A random-field ferromagnet on the triangular lattice, repeating every 12 sites

The infinite triangular lattice consists of the integer points (x, y), with metric R² = x² + xy + y². Spins σ = ±1 have H = −Σ J σσ′ − Σ η σ, with bonds on the pairs at R² = 1. The couplings have periods (4,0) and (0,3). Counting x from 0 along each row, the rows y = 0 to 2 of a cell are abcd, efgh, ijkl. Two letters name a bond, which may cross into the next cell. Unless listed, J = 1 and η = 0.

Sample 1: η = 4 on k; η = −5 on j; η = −6 on i; η = 6 on e.
Sample 2: η = −1 on g; η = 3 on d, j; η = −5 on f, i, l; η = 5 on b; η = −6 on a.
Sample 3: η = 1 on f; η = −2 on h, j; η = 3 on l; η = −4 on g; η = 4 on e, i; η = −6 on k.
Sample 4: η = 1 on f; η = −2 on c, i; η = −3 on j, k; η = −4 on e; η = 4 on b, g; η = 5 on d.

Bound each sample's ground-state energy per cell, E₀, over all configurations of the infinite lattice.

Per cell, E = −S + 2W, where S is the sum of the strengths |J| and |η|, and W is that sum over the broken (positive) terms. A path of bonds between opposite fields, written [a…b], must break a bond or an end's field. If such paths are weighted so that those through each term add to at most its strength, their total weight is at most W. Those tried here repeat no letter and have at most 6 terms.

Sample 1 has S = 57. Its shortest candidates have 3 terms ([ei], [jk]), and the best weights give W ≥ 2. Breaking ei, jk in every cell would pay for these, but gives [eai] no break. Allowing up to 4, 5 terms (13, 65 candidates) gives 7, 10.
The certificate puts weight 1 on [ei], [jk], [eaj], [ebj], [eli], [efi], [jgk], [ehai], [idck], [jfbk]. So E₀ ≥ −57 + 2·10 = −37.
Setting σ = −1 on the whole cell breaks e, k (a single letter is a field), so W = 10 and E₀ = −37. The shortest paths proved 20% of W. A ground state can break terms with spare strength only at zero density, and here these are ab, ad, bc, cf, cg, cl, dg, dh, dl, fg, gh, hk, hl, ij, kl, i.

Sample 2 has S = 69. Its shortest candidates have 3 terms ([ab], [ad], [aj], [bf], [dg], [di], [dl], [fj], [gj], [ij]), and the best weights give W ≥ 8. Breaking ab, bf, d, j in every cell would pay for these, but gives [aeb] no break. Allowing up to 4 terms (49 candidates) gives 11.
The certificate puts weight 1 on [aj], [ab], [bf], [dl], [di], [dg], [fj], [ij], [bkl], [bei], [bcf]. So E₀ ≥ −69 + 2·11 = −47.
Setting σ = −1 on the whole cell breaks b, d, j, so W = 11 and E₀ = −47. The shortest paths proved 73% of W.

Sample 3 has S = 62. Its shortest candidates have 3 terms ([eh], [fg], [fj], [hl], [ij], [kl]), and the best weights give W ≥ 5. Breaking eh, hl, ij, kl, f in every cell would pay for these, but gives [eaj] no break. Allowing up to 4 terms (50 candidates) gives 12.
The certificate puts weight 1 on [hl], [kl], [eah], [ebk], [efj], [ehk], [fck], [gcl], [gdi], [gfi], [iaj], [ijk]. So E₀ ≥ −62 + 2·12 = −38.
Setting σ = −1 on the whole cell breaks e, f, i, l, so W = 12 and E₀ = −38. The shortest paths proved 42% of W. Strength is spare on ab, ad, bc, bf, bj, cd, dh, dl, ei, el, gh, gj, gk, il, g, k.

Sample 4 has S = 64. Its shortest candidates have 3 terms ([bc], [be], [bj], [bk], [cd], [cf], [cg], [di], [ef], [fi], [fj], [gj], [gk]), and the best weights give W ≥ 9. Breaking be, bj, bk, di, gj, gk, c, f in every cell would pay for these, but gives [bfj] no break. Allowing up to 4 terms (67 candidates) gives 14.
The certificate puts weight 1 on [bj], [bk], [be], [bc], [cd], [di], [fi], [gk], [gj], [dhe], [dle], [dae], [ghk], [gfj]. So E₀ ≥ −64 + 2·14 = −36.
Setting σ = +1 on the whole cell breaks c, e, i, j, k, so W = 14 and E₀ = −36. The shortest paths proved 64% of W. Strength is spare on ab, ah, ai, aj, bf, cf, cg, ck, cl, dg, ef, ei, hl, ij, il, jk, kl.

All this took 0.2 s, with the cell's paths already listed.